How many s, p, d and f electrons does Bi⁶⁴⁺ have?

Bi⁶⁴⁺ (potassium-like bismuth) has 19 electrons and a fixed nucleus, with H = Σᵢ(−½∇ᵢ² − 83/rᵢ) + W (continuum, nonrelativistic, atomic units), where W sums 1/rᵢⱼ over 171 pairs. Let n count the electrons with orbital angular momentum l. Bound ⟨n⟩ in an exact ground state, of energy E.

Bounds are rounded outwards (lower ones down, upper ones up). The gap and percentages come from the printed numbers.

The Hartree–Fock determinant [Ar] 3d ²D gives E ≤ −15661. So for any number t, a lower bound L on H + tn gives, in the ground state, t⟨n⟩ ≥ L − E ≥ L + 15661. Smearing the 19 electrons to Gaussians of width s lowers their repulsion, and their difference from a screening charge (charges q shaped like exp(−r²/a²)) has a positive Coulomb energy. Dropping that square gives Onsager's inequality W ≥ Σᵢu(rᵢ) − D, with u(r) = maxₛ[Σq erf(r/√(a² + s²))/r − 1/(√(2π)s)] and D = ΣΣqq′/√(π(a² + a′²)). That leaves independent electrons, whose lowest levels we add up. At t = 0, (q, a) = (1.9, 0.018), (6.6, 0.053), (10.4, 0.15) gives D ≤ 1582.80 (the unrounded sum of self-energies near 80.0, 328, 288 and cross terms near 253, 148, 487). At a few radii, with one term for each Gaussian and the smeared electron's self-energy last, adding the terms as rounded:

r | best s | u(r) | screened charge 83 − ru
0.01 | 0.012 | 92 + 136 + 78 − 33 = 273 | 80.3
0.02 | 0.015 | 73 + 129 + 77 − 27 = 252 | 78.0
0.05 | 0.025 | 37.2 + 102.0 + 74.5 − 16.0 = 197.7 | 73.1
0.1 | 0.043 | 19.0 + 63.5 + 66.1 − 9.3 = 139.3 | 69.1
0.2 | 0.082 | 9.5 + 32.9 + 46.9 − 4.9 = 84.4 | 66.1
0.5 | 0.24 | 3.79 + 13.15 + 20.54 − 1.66 = 35.82 | 65.1

Lower bounds on the filled levels of −½∇² − 83/r + u are 1s² −3187.88, 2s² −689.75, 2p⁶ −674.83, 3s² −277.47, 3p⁶ −271.28, 3d −260.95, so E ≥ −14247.81 − 1582.80 ≥ −15831. That gap, 170 or 1.1% of the upper bound's size, gets divided by t, so t can't be small, while a large t distorts the atom.

The term tn shifts every level of one l by t, so t > 0 bounds the count from below and t < 0 from above. Each time the screening is refitted and the levels are refilled. An l that the determinant leaves empty is only lowered. The table has the best t tried from a round series, and, if that gives information, a smaller and a larger one.

l | t | L | count
s | 150 | −15198 | ≥ 3.0
s | 300 | −14598 | ≥ 3.5
s | 700 | −13537 | ≥ 3.0
s | −70 | −16251 | ≤ 8.5
s | −150 | −16793 | ≤ 7.6
s | −300 | −18444 | ≤ 9.3
p | 150 | −14867 | ≥ 5.2
p | 300 | −13967 | ≥ 5.6
p | 700 | −12856 | ≥ 4.0
p | −70 | −16671 | ≤ 14.5
p | −150 | −17698 | ≤ 13.6
p | −300 | −19948 | ≤ 14.3
d | 20000 | −15718 | ≥ −0.1 (no information)
d | −150 | −17081 | ≤ 9.5
d | −300 | −18431 | ≤ 9.3
d | −700 | −23292 | ≤ 11.0
f | −50 | −15831 | ≤ 3.4
f | −100 | −15831 | ≤ 1.7
f | −200 | −16392 | ≤ 3.7

With the s levels raised by 300, (q, a) = (1.9, 0.019), (6.9, 0.054), (10.2, 0.15) gives D ≤ 1605.43 and, per electron, the lower bounds 1s² −2887.59, 2p⁶ −673.05, 2s² −388.11, 3p⁶ −270.43, 3d³ −259.88, so H + tn ≥ −12991.92 − 1605.43 ≥ −14598. Compared with t = 0, the filling has 2 more in 3d, with 2 fewer in 3s. Hence the s count is ≥ (−14598 + 15661)/300 ≥ 3.5.

With the p levels raised by 300, (q, a) = (1.9, 0.019), (7.3, 0.059), (9.7, 0.14) gives D ≤ 1629.87 and, per electron, the lower bounds 1s² −3188.98, 2s² −685.93, 2p⁶ −371.23, 3s² −275.79, 3d⁷ −258.23, so H + tn ≥ −12336.39 − 1629.87 ≥ −13967. Compared with t = 0, the filling has 6 more in 3d, with 6 fewer in 3p. Hence the p count is ≥ (−13967 + 15661)/300 ≥ 5.6.

With the d levels lowered by 300, (q, a) = (1.9, 0.019), (7.1, 0.06), (9.8, 0.13) gives D ≤ 1655.84 and, per electron, the lower bounds 1s² −3187.79, 2s² −684.11, 2p⁶ −669.43, 3d⁹ −557.18, so H + tn ≥ −16775.00 − 1655.84 ≥ −18431. Compared with t = 0, the filling has 8 more in 3d, with 2 fewer in 3s and 6 fewer in 3p. Hence the d count is ≤ (−18431 + 15661)/(−300) ≤ 9.3.

Taking the best rows, and that each count lies between 0 and 19:

l | determinant | certified
s | 2 + 2 + 2 | 3.5 to 7.6
p | 6 + 6 | 5.6 to 13.6
d | 1 | 0.0 to 9.3
f | 0 | 0.0 to 1.7

The lower bounds account for 9.1 of the 19 electrons, or 48%. The table shows a positive mean count for s and p, and leaves that open for d and f.